Replacing the long-range repulsion in a C₁₁H₁₁ radical with one square by a short-range lower bound

The molecule is C₁₁H₁₁, with the SMILES [CH2]C(=C)C1=C(C(=C)C=C)C=C1. Its 11 carbons, numbered in that order, have one π orbital each, and the 11 bonds are 1–2–3, 4–5–6–7, 8–9, 10–11, 2–4, 4–11, 5–10 and 6–8. The Hamiltonian is H = −t Σ hᵢⱼ + U Σ nᵢ↑nᵢ↓ + Σ Vᵢⱼ(nᵢ − 1)(nⱼ − 1), where hᵢⱼ = Σσ (c†ᵢσ cⱼσ + h.c.) hops along a bond. Here t = 2.4 eV and U = 11.13 eV. The geometry is idealized as flat, with bonds of 1.4 Å, regular rings, radial bonds from the rings and 120° angles in the chains; 1–2–4–5, 4–5–6–8 and 5–6–8–9 are trans. The last sum has each pair of atoms once. At r Å apart, Vᵢⱼ is the Mataga–Nishimoto form U/(1 + Ur/14.4) rounded to 0.01 eV, which at the shortest distances gives 5.35 eV at 1.40 Å, 4.40 eV at 1.98 Å and 3.87 eV at 2.425 Å.

E₀ is the lowest energy of this finite Pariser–Parr–Pople model with 11 π electrons. How much of the repulsion can a short-range model keep, while staying below it as an operator?

Bounds are rounded outwards (lower ones down, upper ones up), and the uniform repulsion W is rounded down. Errors come from the printed numbers.

Up to one-body terms the repulsion is ½Σᵢⱼ Vᵢⱼnᵢnⱼ, with Vᵢᵢ = U. Some of its rows are:
atom 1: 11.13, 5.35, 3.87, 3.87, 2.83, 2.38, 2.40, 1.95, 1.71, 2.59, 3.28
atom 2: 5.35, 11.13, 5.35, 5.35, 3.71, 3.08, 3.13, 2.38, 2.04, 3.08, 3.71
atom 3: 3.87, 5.35, 11.13, 3.87, 3.28, 3.13, 3.65, 2.40, 2.15, 2.59, 2.83
atom 4: 3.87, 5.35, 3.87, 11.13, 5.35, 3.71, 3.28, 2.83, 2.29, 4.40, 5.35
atom 5: 2.83, 3.71, 3.28, 5.35, 11.13, 5.35, 3.87, 3.87, 2.88, 5.35, 4.40
atom 6: 2.38, 3.08, 3.13, 3.71, 5.35, 11.13, 5.35, 5.35, 3.87, 3.71, 3.08

Put xᵢ = nᵢ − 1, so that Σxᵢ = 0; all eigenvalues below are on such neutral vectors. If V − W is positive semidefinite on them, dropping ½x·(V − W)x can only lower the energy. This is Onsager's argument, and it leaves the repulsion W and a one-body potential. The simpler model's ground state, tried in the full H, also gives an upper bound. A uniform on-site W can be as large as V's least eigenvalue, 4.467 eV, whose charge pattern is (0.11, −0.34, 0.13, 0.49, −0.50, 0.39, −0.15, −0.18, 0.06, 0.27, −0.27). With W = 4.46 eV, the dropped term's mean in H's numerical ground state is spread over V's eigenvectors as follows.

eigenvalue v | ⟨x²⟩ along it | ½(v − 4.46)⟨x²⟩
4.467 | 0.4702 | 0.002
4.831 | 0.4782 | 0.089
5.184 | 0.4092 | 0.148
5.754 | 0.3900 | 0.252
6.450 | 0.2678 | 0.266
6.718 | 0.2648 | 0.299
6.997 | 0.2068 | 0.262
8.755 | 0.1259 | 0.270
11.786 | 0.0774 | 0.284
15.049 | 0.0347 | 0.184

A small semidefinite program then chooses, for each of three ranges, a W that is positive semidefinite on neutral vectors and makes that mean nearly least, and V − W ⪰ 0 is checked exactly after rounding. The longest-ranged W is not shown. The table has each entry where some W isn't 0.

atom or pair | V | W on-site | W up to one bond
1 | 11.13 | 7.10 | 7.29
2 | 11.13 | 3.67 | 6.87
3 | 11.13 | 6.64 | 6.05
4 | 11.13 | 4.66 | 5.62
5 | 11.13 | 3.57 | 5.31
6 | 11.13 | 4.60 | 6.30
7 | 11.13 | 4.72 | 6.74
8 | 11.13 | 3.91 | 6.24
9 | 11.13 | 6.77 | 7.05
10 | 11.13 | 5.65 | 6.94
11 | 11.13 | 4.18 | 6.42
1–2 | 5.35 | 0 | 1.46
2–3 | 5.35 | 0 | 1.14
2–4 | 5.35 | 0 | 0.93
4–5 | 5.35 | 0 | 0.32
4–11 | 5.35 | 0 | 0.46
5–6 | 5.35 | 0 | 0.70
5–10 | 5.35 | 0 | 0.66
6–7 | 5.35 | 0 | 1.12
6–8 | 5.35 | 0 | 0.82
8–9 | 5.35 | 0 | 1.06
10–11 | 5.35 | 0 | 1.39

Each interacting model's energy is certified by Barta's inequality in Lieb's cone of spin-reflection-positive states, in about 1.5 s. The best determinant found gives −16.605 eV, which is 1.689 eV above the last row's upper bound. Errors are measured from that bound, as shares of this correlation energy.

W | largest eigenvalue of V − W | dropped term's mean in H's state | Σ⟨nᵢ↑nᵢ↓⟩ in the simpler model | E₀ ≥ | E₀ ≤ | lower bound's error
none (Hartree) | 15.05 | 8.133 | degenerate | −29.581 | – | 668%
uniform on-site | 10.59 | 2.056 | 1.62 | −20.624 | −17.967 | 138%
on-site | 10.05 | 1.535 | 1.54 | −20.033 | −18.046 | 103%
up to one bond | 6.82 | 0.600 | 1.44 | −18.936 | −18.247 | 38%
up to two bonds | 4.79 | 0.365 | 1.41 | −18.674 | −18.278 | 22%
all of V | 0.00 | 0.000 | 1.36 | −18.295 | −18.294 | –

Cutting V off in the fluctuations x, while keeping the one-body potential, isn't safe. Taking U alone or U and the bonds' Vᵢⱼ as W leaves least eigenvalues of −6.66 and −7.99 eV in V − W, and gives energies of about −12.830 and −18.252 eV, both above E₀.